Two electrons in a tilted box with two barriers, in one dimension

Two electrons (ħ = m = 1) move in the continuum between hard walls at x = ±4, in the potential v(x) = χ[−1.75, −1.25] + 0.2x + 4χ[1.25, 1.75], where χ is 1 on its interval and 0 elsewhere. They have the softened Coulomb repulsion w(r) = 1/√(r² + 0.25). E is the lowest singlet, and E′ the lowest triplet.

Bounds, including those on w, one-electron levels and Onsager's cost, are rounded outwards (lower ones down, upper ones up). Tabulated gaps come from the printed numbers.

The lowest one-electron levels are:
orbital | free wavenumber | energy to first order in v | certified at least
1 | (1/8)π | 0.077 + 0.431 | −0.026
2 | (1/4)π | 0.308 + 0.528 | 0.424
3 | (3/8)π | 0.694 + 0.040 | 1.185
4 | (1/2)π | 1.234 + 0.313 | 1.399
Dropping w gives E ≥ −2 × 0.026 = −0.052, and w ≥ w(8) ≥ 0.124 raises that to 0.072.

Onsager: w is positive definite, so the two electrons with countercharges 0.8 and 0.7 at −2.75 and −0.25 have energy ≥ 0, self-terms included. In place of their repulsion, v gains 0.8w(|x + 2.75|) + 0.7w(|x + 0.25|), at a cost of ½(2 + 0.8² + 0.7²)w(0) + 0.56w(2.5) ≤ 3.350. The new levels give E ≥ 2 × 1.397 − 3.350 = −0.556, worse than dropping w.

A preliminary trial state gives E ≤ 0.78. Bazley's inequality w ≥ P[P(w + c)⁻¹P]⁻¹P − c holds for any projection P and shift c > 0. If P keeps the orbital products with energy under the cutoff 0.78 + c, all others stay at or above 0.78, and a finite matrix gives the bound. For the orbitals (1,1) alone, ⟨w⟩ ≈ 1.116 would become 1/1.106 − 0.05 ≈ 0.854 at c = 0.05. The cutoff 0.83 keeps (1,1) and (1,2), where 1/(w + 0.05) ≈ [[1.106, 0.348], [0.348, 1.357]]. From unrounded entries and orbital energies, H becomes [[0.883, −0.252], [−0.252, 1.150]], which gives 0.731. The best trial state's main configurations in the first eight orbitals have these uncertified weights.
orbitals | energy | in that matrix's lowest state | in the best trial state
(1,1) | −2 × 0.026 = −0.052 | 0.7345 | 0.6225
(1,2) | −0.026 + 0.424 = 0.398 | 0.2655 | 0.2501
(2,2) | 2 × 0.424 = 0.848 | left out | 0.0965
(1,4) | −0.026 + 1.399 = 1.373 | left out | 0.0141
(1,3) | −0.026 + 1.185 = 1.159 | left out | 0.0129
(2,4) | 0.424 + 1.399 = 1.823 | left out | 0.0011
(2,3) | 0.424 + 1.185 = 1.609 | left out | 0.0010
all others | – | under 0.0005 | 0.0018

Rayleigh–Ritz gives upper bounds, and gaps are relative to w's effect, 0.823.
c | cutoff | states | lower | upper | gap | time
0.05 | 0.83 | 2 | 0.73 | 0.93 | 24% | 80 ms
1 | 1.78 | 6 | 0.766 | 0.778 | 1.5% | 80 ms
3 | 3.78 | 16 | 0.7699 | 0.7716 | 0.21% | 50 ms
10 | 10.78 | 49 | 0.77050 | 0.77068 | 0.022% | 60 ms
30 | 30.78 | 150 | 0.770533 | 0.770583 | 0.0061% | 80 ms
So 0.770533 ≤ E ≤ 0.770583. Even without w, the enclosures of the orbital energies would leave a gap of 3.2×10⁻⁵. The trial state has ⟨w⟩ ≈ 0.577 and largest natural occupations 1.651, 0.344, 0.004, under 0.001.

The same method encloses the other state.
state | bound without w | main orbitals and weight | lower | upper | minus E
lowest triplet | 0.398 | (1,2), 98% | 0.862216 | 0.862271 | [0.091633, 0.091738]

Other repulsions give:
w | E | E′ − E
0.1/√(r² + 0.25) | [0.05852, 0.05856] | [0.38912, 0.38922]
0.25/√(r² + 0.25) | [0.21083, 0.21088] | [0.30898, 0.30908]
0.5/√(r² + 0.25) | [0.43215, 0.43220] | [0.20505, 0.20515]
1.5/√(r² + 0.25) | [1.03084, 1.03091] | [0.04476, 0.04490]